Ground-state bootstrap of two coupled Kerr oscillators and one linear mode

Bosonic modes a, b and c have, with no cut-off on the number of quanta,
  H = a†²a² − 2a†a + b†²b² − 2b†b + 4c†c + 2(a†b† + ab) + 2(a†c† + ac).
Bound its lowest eigenvalue E₀ on both sides.

Bounds, including derived ones, are rounded outwards (lower ones down, upper ones up). Widths and growth factors come from the printed numbers.

H conserves a†a − b†b − c†c. Means are taken in a ground state, averaged over all phase rotations that fix H and complex conjugation, so they are real. The equations of motion are
  [a, H] = 2a†a² − 2a + 2b† + 2c†
  [b, H] = 2b†b² + 2a† − 2b
  [c, H] = 2a† + 4c
Stationarity, ⟨[O, H]⟩ = 0, gives
  O = ab: 2⟨a†a²b⟩ + 2⟨b†ab²⟩ + 2⟨a†a⟩ − 4⟨ab⟩ + 2⟨b†b⟩ + 2⟨c†b⟩ + 2 = 0
  O = ac: 2⟨a†a²c⟩ + 2⟨a†a⟩ + 2⟨ac⟩ + 2⟨c†b⟩ + 2⟨c†c⟩ + 2 = 0
No operator lowers the ground energy, so ⟨O†[H, O]⟩ ≥ 0:
  O = a: −2⟨a†²a²⟩ + 2⟨a†a⟩ − 2⟨ab⟩ − 2⟨ac⟩ ≥ 0
  O = a†: 2⟨a†²a²⟩ + 2⟨a†a⟩ + 2⟨ab⟩ + 2⟨ac⟩ − 2 ≥ 0
  O = b: −2⟨b†²b²⟩ − 2⟨ab⟩ + 2⟨b†b⟩ ≥ 0
  O = b†: 2⟨b†²b²⟩ + 2⟨ab⟩ + 2⟨b†b⟩ − 2 ≥ 0
  O = a†a: −2⟨ab⟩ − 2⟨ac⟩ ≥ 0
  O = a†b: 2⟨a†²b†a²b⟩ − 2⟨a†b†²ab²⟩ − 2⟨a†a²b⟩ + 4⟨a†b†ab⟩ + 2⟨b†ab²⟩ + 2⟨b†abc⟩ − 2⟨b†²b²⟩ − 4⟨ab⟩ ≥ 0

For a short certificate, H equals −15 + Σ v†Gv, where the positive pivots of G's Gaussian elimination show that it is a sum of squares:
  v = (ab, b†b, a†a, a†b†, 1), G = [0.3864, −0.32599, −0.2525, −0.1028, 2.259; −0.32599, 0.7552, −0.3657, 0.05369, −1.5501; −0.2525, −0.3657, 0.95566, 0.1367, −2.08691; −0.1028, 0.05369, 0.1367, 0.0398, −0.68099; 2.259, −1.5501, −2.08691, −0.68099, 13.87052], pivots ≈ 0.39, 0.48, 0.093, 7.1×10⁻⁴, 0.036
    v†Gv = 0.95566a†²a² − 0.1158(a†²b†a + a†a²b) − 0.1028(a†²b†² + a²b²) − 0.3052a†b†ab − 0.2723(a†b†²b + b†ab²) + 0.7552b†²b² − 3.17836a†a + 1.7684(a†b† + ab) − 2.3052b†b + 13.91032
  v = (c, a†), G = [4, 2; 2, 1.001], pivots ≈ 4.0, 0.0010
    v†Gv = 1.001a†a + 2(a†c† + ac) + 4c†c + 1.001
  v = (b², a†b, a†²), G = [0.2448, 0.2723, 0.1028; 0.2723, 0.3052, 0.1158; 0.1028, 0.1158, 0.04434], pivots ≈ 0.24, 0.0023, 2.6×10⁻⁴
    v†Gv = 0.04434a†²a² + 0.1158(a†²b†a + a†a²b) + 0.1028(a†²b†² + a²b²) + 0.3052a†b†ab + 0.2723(a†b†²b + b†ab²) + 0.2448b†²b² + 0.17736a†a + 0.2316(a†b† + ab) + 0.3052b†b + 0.08868
So E₀ ≥ −15.

By themselves, squares O†O with O above weight 2 add nothing, since their leading terms can't cancel. They count in the rows that impose both ⟨O†O⟩ ≥ 0 and ⟨O†[H, O]⟩ ≥ 0. The weights are 1 for a and b and 2 for c. The table has the least and greatest ⟨H⟩ that the constraints allow, for all O up to a weight, from exactly checked semidefinite duals. The width between them is relative to 3.79, the best upper bound's gain over the best coherent state, whose energy is about −10.212.

constraints | free moments | lower | upper | width | seconds
squares only | 12 | −14.95 | none | — | 0.04
both, weight 2 | 18 | −14.95 | −6.68 | 2.2 | 0.1
both, weight 3 | 45 | −14.095 | −12.02 | 0.55 | 0.3
both, weight 4 | 88 | −14.046 | −13.84 | 0.054 | 2
both, weight 5 | 153 | −14.045 | −13.905 | 0.037 | 14
both, weight 6 | 251 | −14.0078 | −13.948 | 0.016 | 110

A trial state with 18 oscillator states a mode gives E₀ ≤ −14.0039. With constraints left out at weight 4, each bound's distance from the opposite end of the best interval, [−14.0078, −14.0039], grows by the factor in brackets:

restriction | lower | upper
O above weight 2 only annihilates | −14.95 (×22) | −6.68 (×44)
O above weight 2 has at most one creation operator | −14.067 (×1.5) | −12.74 (×7.6)
no O above weight 2 mixes modes | −14.27 (×6.3) | −8.23 (×34)
⟨O†O⟩ only to weight 3 | −14.056 (×1.2) | −13.60 (×2.4)

With ⟨H⟩ at most the trial state's energy, the constraints bound other means, beside uncertified values.

mean of | certified at weight 4 | an optimum with squares only
a†a | [2.64, 2.83] | 2.79
b†b | [2.28, 2.52] | 2.44
c†c | [0.54, 0.68] | 0.95
a†²a² | [5.56, 6.33] | 5.73
a†b† + ab | [−5.274, −5.207] | −5.34
a†b†ab | [7.17, 7.38] | 7.55

The best coherent state, rounded to a = −1.6, b = 1.4 and c = 0.8, gives E₀ ≤ −10.164. On the Fock states |1, 1, 0⟩, |2, 2, 0⟩, |3, 2, 1⟩, |3, 3, 0⟩, |4, 3, 1⟩,
  H = [−4, 4, 0, 0, 0; 4, −4, 2√3, 6, 0; 0, 2√3, 2, 0, 4√3; 0, 6, 0, 0, 4; 0, 0, 4√3, 4, 8],
and the vector (−0.55, 1, −0.4, −0.63, 0.27) gives E₀ ≤ −11.3. The ratio ⟨a†²a²⟩/⟨a†a⟩² is in [0.69, 0.91], so the number distribution is narrower than Poisson's. The covariance of a†a and b†b is positive, in [0.03, 1.4].